Be³⁺ in a spherical cavity with a screening cloud and a Robin wall: Temple and Lehmann bounds

In atomic units, H = −½∇² − 4/r + 24 − 128r² acts in the 3D continuum region r < 0.25, with ∂ψ/∂r = −½ψ at r = 0.25. The terms after the first two are the potential of a uniform cloud of charge −4 that fills the ball. Enclose E, the second level with ℓ = 1. Levels are counted within that sector.

Bounds, including intermediate ones, are rounded outwards (lower ones down, upper ones up). Gaps and percentages come from the printed numbers.

If E < ρ ≤ E₃, the third level, then (H − E)(H − ρ) ≥ 0. That gives Temple's E ≥ ⟨H⟩ − variance/(ρ − ⟨H⟩) whenever ⟨H⟩ < ρ. A polynomial with two nodes whose local energy Hψ/ψ is proved to exceed 660 shows that E₃ does too. Take ρ = 660.

Put r = 0.25x and write the radial function as r f(x). On 0 < x < 1,
  Hf = [−8x f″ − 32f′ − (16 − 24x + 8x³)f]/x.
The measure is x⁴ dx, and f needs f′(1) = −(9/8)f(1). The first three basis functions are
  f₁ = 17 − 9x,  Hf₁ = 16/x + 552 − 216x − 136x² + 72x³
  f₂ = 25x − 17x²,  Hf₂ = −800/x + 960 + 872x − 408x² − 200x³ + 136x⁴
  f₃ = 33x² − 25x³,  Hf₃ = −2640 + 3072x + 1192x² − 600x³ − 264x⁴ + 200x⁵
i, j | ⟨fᵢ, fⱼ⟩ | ⟨fᵢ, Hfⱼ⟩ | ⟨Hfᵢ, Hfⱼ⟩
1, 1 | 643/35 | 4602/7 | 16304576/693
1, 2 | 2777/168 | 26602/45 | 24319336/1155
2, 2 | 3817/252 | 420272/693 | 257210704/6435
1, 3 | 417/28 | 614968/1155 | 854234704/45045
2, 3 | 997/72 | 416387/693 | 2310503528/45045
3, 3 | 141/11 | 1923842/3003 | 3548012128/45045

The 2×2 secular equation ε² − 308.997ε + 9776.95 ≈ 0 has roots 35.786 and 273.22 (rounded up), so E ≤ 273.22. Lehmann's vector, which maximizes the Temple bound, is near
  f = 9f₁ − 10f₂ = 153 − 331x + 170x²,
  Hf = 8144/x − 4632 − 10664x + 2856x² + 2648x³ − 1360x⁴,
with ⟨H⟩ ≈ 273.21 and variance 2432. Subtracting 2432/386.8 ≈ 6.29 gives E ≥ 266.92.
The 3×3 secular equation ε³ − 991.532ε² + 220674ε − 6.67296e6 ≈ 0 has roots 35.786, 273.21 and 682.55 (rounded up), so E ≤ 273.21. Lehmann's vector is near
  f = 17f₁ − 18f₂ − f₃ = 289 − 603x + 273x² + 25x³,
  Hf = 14672/x − 5256 − 22440x + 3840x² + 5424x³ − 2184x⁴ − 200x⁵,
with ⟨H⟩ ≈ 273.22 and variance 2431.4. Subtracting 2431.4/386.78 ≈ 6.29 gives E ≥ 266.93.

More polynomials close the gap, which is given relative to Δ = E₃ − E ≈ 389:
functions | Ritz upper | Temple with Ritz's vector | Lehmann lower | gap/Δ | seconds
2 | 273.3 | 266.9 | 266.9 | 0.016 | 0.002
3 | 273.3 | 266.9 | 266.9 | 0.016 | 0.003
4 | 271.170 | 271.122 | 271.135 | 9.0e-5 | 0.005
5 | 271.170 | 271.122 | 271.135 | 9.0e-5 | 0.006
7 | 271.164265 | 271.164192 | 271.164213 | 1.3e-7 | 0.009
9 | 271.164261088 | 271.164261051 | 271.164261064 | 6.2e-11 | 0.01

At ρ = 660, raising the lower bound from 266.9 to 271.164261064 closes 67% of the 3-function gap.

Local-energy bounds on the same level with ∂ψ/∂r = −σψ at r = 0.25:
σ | lower | upper
0 | 269.04 | 269.05
4 | 286.06 | 286.07
40 | 384.14 | 384.15
∞ (ψ = 0) | 460.81 | 460.82